Weighted clusters for the spin-1/2 Heisenberg model on the diamond-decorated face-centred cubic lattice, J = (1, 0.6)

Spins 1/2 sit on the infinite face-centred cubic lattice with every bond replaced by a bonded pair of sites, each joined to both its ends. Its 3D cell has 13 sites (A, B1 to B12), and B1(0,−1,0) is B1 shifted by (0,−1,0) cells. Each cell's 30 bonds form two symmetry classes:
class 1, J₁ = 1: A–B1, A–B1(0,−1,0), A–B2, A–B2(0,1,1), A–B3, A–B3(1,0,1), A–B4, A–B4(1,−1,0), A–B5, A–B5(0,0,−1), A–B6, A–B6(1,−1,0), A–B7, A–B7(−1,0,0), A–B8, A–B8(0,1,1), A–B9, A–B9(−1,0,0), A–B10, A–B10(0,0,−1), A–B11, A–B11(1,0,1), A–B12, A–B12(0,−1,0) (making a connected net)
class 2, J₂ = 0.6: B1–B12, B2–B8, B3–B11, B4–B6, B5–B10, B7–B9 (making dimers)
H = Σ J Sᵢ·Sⱼ counts each bond once, with ħ = 1. Bound the ground-state energy per site, e.

Bounds are rounded outwards (lower ones down, upper ones up). Gaps and percentages come from the printed numbers.

Let c₁, c₂ be the means of ⟨S·S⟩ over each class. Then e = (24/13)c₁ + (18/65)c₂. Adding angular momenta shows 24c₁ ≥ −13/2 on a 24-arm star and 2c₁ + c₂ ≥ −3/4 on a triangle (A, B1, B12). Multiplying by 7/130 and 18/65 and summing gives e ≥ −0.5577.

Any state bounds e from above. These repeat a unit along the given cell vectors, perhaps with commuting or disjoint gates on top, so that interval arithmetic can evaluate them on the infinite lattice.
optimized unit | repeated by | e ≤
13 unentangled spins | (1,0,0) (0,1,0) (0,0,1) | −0.3923
13 spins with 30 commuting gates exp(−iθSᶻSᶻ), one a bond, in local axes | (1,0,0) (0,1,0) (0,0,1) | −0.4291
one 13-site cluster | (1,0,0) (0,1,0) (0,0,1) | −0.4111
one 13-site cluster joined by one 4-site gate | (1,0,0) (0,1,0) (0,0,1) | −0.4158

For Anderson's cluster bound, spread one cell's total couplings, 24 for c₁ and 3.6 for c₂, over the matching terms in a cluster, to make an operator W. Averaged over its symmetry copies, ⟨W⟩ = 13e in the ground state, so e ≥ λ/13 for its lowest eigenvalue λ. The weights can be tuned, and other terms added with weights that cancel over equivalent places, since neither changes that average. These are six of 45 clusters tried with tuned weights, each the best trade-off of bound and simplicity in its size range, except V, picked as a weaker contrast:
I, a triangle with two of its 23 neighbours: A, B1, B12, B1(0,−1,0), B12(0,−1,0)
II, A with seven of its 24 neighbours: A, B1(0,−1,0), B12(0,−1,0), B1, B3, B3(1,0,1), B11, B11(1,0,1)
III, a class-1 bond with nine of its 24 neighbours: A, B1, B4, B7, B10(0,0,−1), B8(0,1,1), B6, B9, B5(0,0,−1), B2(0,1,1), A(0,1,0)
IV, a class-1 bond with eleven of its 24 neighbours: A, B1, B4, B7, B10(0,0,−1), B8(0,1,1), B6, B9, B5(0,0,−1), B2(0,1,1), A(0,1,0), B11, B11(1,0,1)
V, a triangle with seven of its 23 neighbours and three further sites: A, B1, B12, A(0,1,0), B1(0,−1,0), B12(0,−1,0), A(0,−1,0), B3, B11, B3(1,0,1), B11(1,0,1), A(1,0,1), A(−1,0,−1)
VI, a triangle with 13 of its 23 neighbours: A, B1, B12, A(0,1,0), B3, B11, B3(1,0,1), B11(1,0,1), B4, B6, B7, B9, B5(0,0,−1), B10(0,0,−1), B2(0,1,1), B8(0,1,1)

The table has certified lower bounds on e, with the number of free weights in brackets. The gap is from a row's best bound to the best trial state's energy, relative to that energy's magnitude, 0.4291.
cluster | sites | bonds by class | equal weights | tuned weights | added pair terms | added four-site terms | gap | seconds
I | 5 | 4+2 | −0.6231 | none free | none free | none free | 45% | <0.1
II | 8 | 7+3 | −0.5242 | −0.5242 (5) | −0.5242 (12) | −0.5242 (87) | 22% | 0.3
III | 11 | 10+4 | −0.5455 | −0.4949 (3) | −0.4949 (9) | −0.4949 (93) | 15% | 0.8
IV | 13 | 12+4 | −0.5195 | −0.4763 (4) | −0.4763 (15) | not run | 11% | 0.7
V | 13 | 16+4 | −0.6381 | −0.5077 (1) | none free | none free | 18% | 0.8
VI | 16 | 16+7 | −0.4945 | −0.4583 (5) | −0.4583 (13) | not run | 6.8% | 9
On VI, tuned weights close 55% of the gap from −0.4945 and added pair terms none. The 11 sites of III beat the 13 of V by 0.0128.

Number the sites of VI from 1 to 16. Each row's terms share its weight evenly.
for | terms | equal weight | mean in a ground state of that W | tuned weight
c₁ | 1–2, 1–3 | 3 | −0.240 | 3.4
c₁ | 1–5, 1–6, 1–7, 1–8 | 6 | −0.286 | 6.9
c₁ | 1–9, 1–10, 1–11, 1–12, 1–13, 1–14, 1–15, 1–16 | 12 | −0.286 | 13.7
c₁ | 2–4, 3–4 | 3 | −0.487 | 0
c₂ | 2–3 | 18/35 | 0.250 | 0.5
c₂ | 5–6, 7–8 | 36/35 | 0.250 | 1
c₂ | 9–10, 11–12, 13–14, 15–16 | 72/35 | 0.250 | 2.1
Equal weights let c₁ be −0.487 on 2–4 but −0.240 on the equivalent 1–2. Tuning gives these two terms the weights 0 and 1.7, and both means become −0.286 in a mixture of the tuned W's lowest states. For total Sᶻ = 5, 6, 7, 8, W's lowest levels are −5.9572, −5.9572, −5.9572, 6.9000, and no other sector goes below the least of them. With these rounded weights, interval Cholesky factorization proves W ≥ −5.9572, so e ≥ −0.4583.

So −0.4583 ≤ e ≤ −0.4291, which is 0.0368 to 0.0660 below the unentangled state's −0.3923.
uncertified mean | optimum of cluster VI | best trial state | difference × coefficient in e
c₁ | −0.2857 | −0.2700 | 0.0290
c₂ | 0.2500 | 0.2500 | 0.0000
The last column adds up to 0.0290, which differs from cluster VI's gap of 0.0292 owing to rounding.

Retuning cluster IV, without added terms, at other values of J₂ gives these bounds, beside its uncertified means:
J₂ | e ≥ | c₁ | c₂
0 | −0.5455 | −0.30 | 0.25
0.2 | −0.5224 | −0.30 | 0.25
0.4 | −0.4994 | −0.30 | 0.25
0.8 | −0.4549 | −0.28 | 0.15
1 | −0.4603 | −0.12 | −0.50
1.4 | −0.5526 | −0.12 | −0.50
Used as a trial state at another J₂, the original ground state has energy e + ((6/13)c₂)(J₂ − 0.6), which can't be below that row's bound. Since e ≤ −0.4291, J₂ = 1 gives c₂ ≥ (−0.4603 + 0.4291)/(12/65) ≥ −0.169.